The low levels of He₂H₇¹⁰⁺ as a piece of the square lattice

Nuclei 1–9, of charges 1, 1, 1, 2, 1, 1, 2, 1, 1, are fixed in the xy plane at (0,0), (0,1), (1,1), (1,2), (2,1), (3,1), (3,2), (4,0) and (4,1), in units of 0.8. An electron in ℝ³, at distances r₁, …, r₉ from them, has H = −½Δ − 1/r₁ − 1/r₂ − 1/r₃ − 2/r₄ − 1/r₅ − 1/r₆ − 2/r₇ − 1/r₈ − 1/r₉ in atomic units. Which levels lie below −5.12, and in what order?

Bounds are rounded outwards (lower ones down, upper ones up). Gaps come from the printed bounds.

The point group C₂v makes the sites within {1,8}, {2,9}, {3,6} and {4,7} equivalent. Its 4 symmetry sectors are named here by a function that belongs to each, about the centroid, (s) being the invariant one. The second level of (s) is called 2(s). One s orbital on each of the 9 sites spans 5×(s) and 4×(x), and the 27 p orbitals span 9×(s), 9×(x), 5×(z) and 4×(xz).

The table gives the distances Rᵢⱼ and, from their unrounded values, the potential of the other charges Zⱼ and ⟨H⟩ (rounded up) in each nucleus's own 1s orbital.
site | to 1,8 | to 2,9 | to 3,6 | to 4,7 | to 5 | Σ Zⱼ/Rᵢⱼ | 1s energy
1 | 3.2 | 0.8, 3.30 | 1.13, 2.53 | 1.79, 2.88 | 1.79 | 5.52 | −5.21
2 | 0.8, 3.30 | 3.2 | 0.8, 2.4 | 1.13, 2.53 | 1.6 | 6.72 | −5.81
3 | 1.13, 2.53 | 0.8, 2.4 | 1.6 | 0.8, 1.79 | 0.8 | 8.44 | −6.75
4 | 1.79, 2.88 | 1.13, 2.53 | 0.8, 1.79 | 1.6 | 1.13 | 6.13 | −7.91
5 | 1.79 (×2) | 1.6 (×2) | 0.8 (×2) | 1.13 (×2) | – | 8.40 | −6.99

By Birman–Schwinger, the levels below −(3.2)²/2 are as many as the eigenvalues above 3.2 of Σ ZᵢPᵢₙ/n, where Zᵢ is site i's charge and Pᵢₙ projects on its shell n of Sturmians (hydrogen orbitals with exponent 3.2) in the inner product of −½Δ + 5.12. Past shell N, replacing 1/n by 0 can only lower that count, and by 1/(N+1) only raise it. The larger count is finite once 11/(N+1) < 3.2, from N = 3 on. Interval arithmetic gives these numbers of levels in each sector, and of states in all:
N | (s) | (x) | (z) | others | states | time
2 | ≥1 | ≥0 | ≥0 | ≥0 | ≥1 | 20 ms
3 | 1–8 | 1–6 | 0–2 | 0–1 | 2–17 | 70 ms
4 | 2–4 | 1–4 | 0–1 | 0–1 | 3–10 | 80 ms
6 | 3 | 2 | 1 | 0 | 6 | 0.2 s
So exactly 6 states, not counting spin, lie below −5.12.

Moving the exponent from 3.2 until a count changes encloses each level E.
level | N=4 (0.4 s) | N=6 (0.6 s) | N=10 (7.3 s) | functions | last gap/(−E)
1(s) | [−9.39, −7.82] | [−9.05, −8.68] | [−8.969, −8.924] | 1005 | 0.5%
2(s) | [−7.31, −5.33] | [−6.78, −6.27] | [−6.651, −6.577] | 1005 | 1%
3(s) | [−6.84, −4.41] | [−6.31, −5.60] | [−6.206, −6.158] | 1005 | 0.8%
1(x) | [−8.81, −6.46] | [−8.24, −7.56] | [−8.110, −8.033] | 975 | 1%
2(x) | [−6.98, −4.10] | [−6.22, −5.31] | [−6.03, −5.91] | 975 | 2%
1(z) | [−5.88, −4.73] | [−5.69, −5.50] | [−5.661, −5.650] | 755 | 0.2%
Of 11 pairs of levels in different sectors, these columns order 3, 8 and 11. N = 10 proves 1(s) < 1(x) < 2(s) < 3(s) < 2(x) < 1(z).

The first excitation, to 1(x), costs between 0.814 and 0.936.

With all lengths times 0.5, N = 10 gives 1(s) in [−15.046, −15.026], 1(x) in [−12.000, −11.966], 2(s) in [−9.521, −9.495], 3(s) in [−7.968, −7.941], 2(x) in [−7.281, −7.224] and 1(z) in [−8.3636, −8.3587]. So on the way 3(s) crosses 1(z) and 2(x) crosses 1(z).